Partition function of an Ising spin glass on the complete graph of 7 sites

Spins σ = ±1 on sites a to g have H = −ΣJσσ′ over 21 bonds.
J = 1: ad, af, ag, bd, be, bg, cd, ce, cf, cg, de, df, ef
J = −1: ab, ac, ae, bc, bf, dg, eg, fg
Bound ln Z at kT = 2.

Bounds are rounded outwards (lower ones down, upper ones up), and the gaps between them come from the printed numbers.

As a trial state, keep only the tree ab, bf, cd, de, df, fg. Correlations multiply along it, with t = tanh(1/2) = 0.4621, so the other bonds' J⟨σσ⟩ are: ac via bfd, −t⁴; ad via bf, t³; ae via bfd, −t⁴; af via b, t²; ag via bf, −t³; bc via fd, t³; bd via f, −t²; be via fd, −t³; bg via f, t²; ce via d, t²; cf via d, t²; cg via df, −t³; dg via f, t²; ef via d, t²; eg via df, t³. Gibbs–Bogoliubov adds (5t² − 2t⁴)/T to 7 ln 2 + 6 ln cosh(1/2), so ln Z ≥ 6.060. Retuning the tree's correlations gives 6.517, with df moving most, to 0.92.

If a random tree contains each bond with probability ρ, then H is the mean of tree models with couplings J/ρ, and convexity bounds ln Z from above. With the four trees
ab, ag, bc, bd, cf, eg
ad, ae, bd, bg, ce, ef
ac, be, bf, cd, de, dg
af, be, ce, cg, df, fg
equally likely, ln Z ≤ 7 ln 2 + (9/2) ln cosh(2) + (3/2) ln cosh(1) ≤ 11.466. Over all 16,807 spanning trees, ρ is the effective resistance: 2/7 on every bond. That gives 11.372.

Any n sites can hold Σρ ≤ n − 1, and within that limit the best ρ evens out |J|/ρ. The densest part is the whole graph, with Σ|J| = 21 for six tree bonds. So ln Z ≤ 7 ln 2 + 6 ln cosh(7/4) ≤ 11.372, whatever the signs.

Splitting Z by the relative signs of some spins merges them into one, which feels the sum of their fields. Each line bounds one branch's ln Z with its own best ρ, after any constant ΣJσσ′/T among the merged spins.
a = b: field −2c + 2d + 2g; −1/2 + 6 ln 2 + 5 ln cosh(8/5) ≤ 8.3930
a = −b: field −2e + 2f; 1/2 + 6 ln 2 + 5 ln cosh(7/5) ≤ 8.4884
a = b = c: field 3d + e + f + 3g; −3/2 + 5 ln 2 + 4 ln cosh(7/4) ≤ 6.313
a = b = −c: field d − e − f + g; 1/2 + 5 ln 2 + 4 ln cosh(5/4) ≤ 6.509
a = −b = c: field d − e + 3f + g; 1/2 + 5 ln 2 + 4 ln cosh(3/2) ≤ 7.388
a = −b = −c: field −d − 3e + f − g; 1/2 + 5 ln 2 + 4 ln cosh(3/2) ≤ 7.388
a = b = c = g: field 2d; 4 ln 2 + ln cosh(1) + 2 ln cosh(3/4) ≤ 3.723
a = b = c = −g: field 4d + 2e + 2f; −3 + 4 ln 2 + ln cosh(2) + 2 ln cosh(7/4) ≤ 3.271
a = b = −c = g: field −2e − 2f; 1 + 4 ln 2 + 2 ln cosh(5/4) + ln cosh(1) ≤ 5.478
a = b = −c = −g: field 2d; 4 ln 2 + ln cosh(1) + 2 ln cosh(3/4) ≤ 3.723
a = −b = c = g: field −2e + 2f; 1 + 4 ln 2 + 2 ln cosh(5/4) + ln cosh(1) ≤ 5.478
a = −b = c = −g: field 2d + 4f; 4 ln 2 + ln cosh(2) + ln cosh(3/2) + ln cosh(1) ≤ 5.387
a = −b = −c = g: field −2d − 4e; 4 ln 2 + ln cosh(2) + ln cosh(3/2) + ln cosh(1) ≤ 5.387
a = −b = −c = −g: field −2e + 2f; 1 + 4 ln 2 + 2 ln cosh(5/4) + ln cosh(1) ≤ 5.478
The table sums Z over the branches, giving each its own retuned tree for the lower bound. The spins are picked greedily for the upper bound, in an untimed search. Gaps are relative to ln Z − 7 ln 2, which by enumeration is 2.014.
spins merged | ln Z ≥ | ln Z ≤ | gap | time
ab | 6.558 | 9.135 | 128% | 0.07 s
abc | 6.752 | 8.402 | 82% | 0.1 s
abcg | 6.809 | 7.143 | 17% | 0.1 s

Of 35 rings of 3 bonds, 20 are frustrated; of 105 rings of 4 bonds, 52 are frustrated. Enumeration gives the levels −9 (×6), −5 (×28), −1 (×42), 3 (×38), … and ln Z = 6.866. Bethe's choice ρ = 1 gives 7.374, which the bounds already show to be too high. At other temperatures, without branching, ln Z is bounded as follows.
T | tree ≥ | exact | reweighted ≤
8 | 4.91 | 5.01 | 5.41
4 | 5.17 | 5.43 | 6.91
1 | 10.59 | 10.88 | 21.70
1/2 | 19.40 | 19.79 | 42.70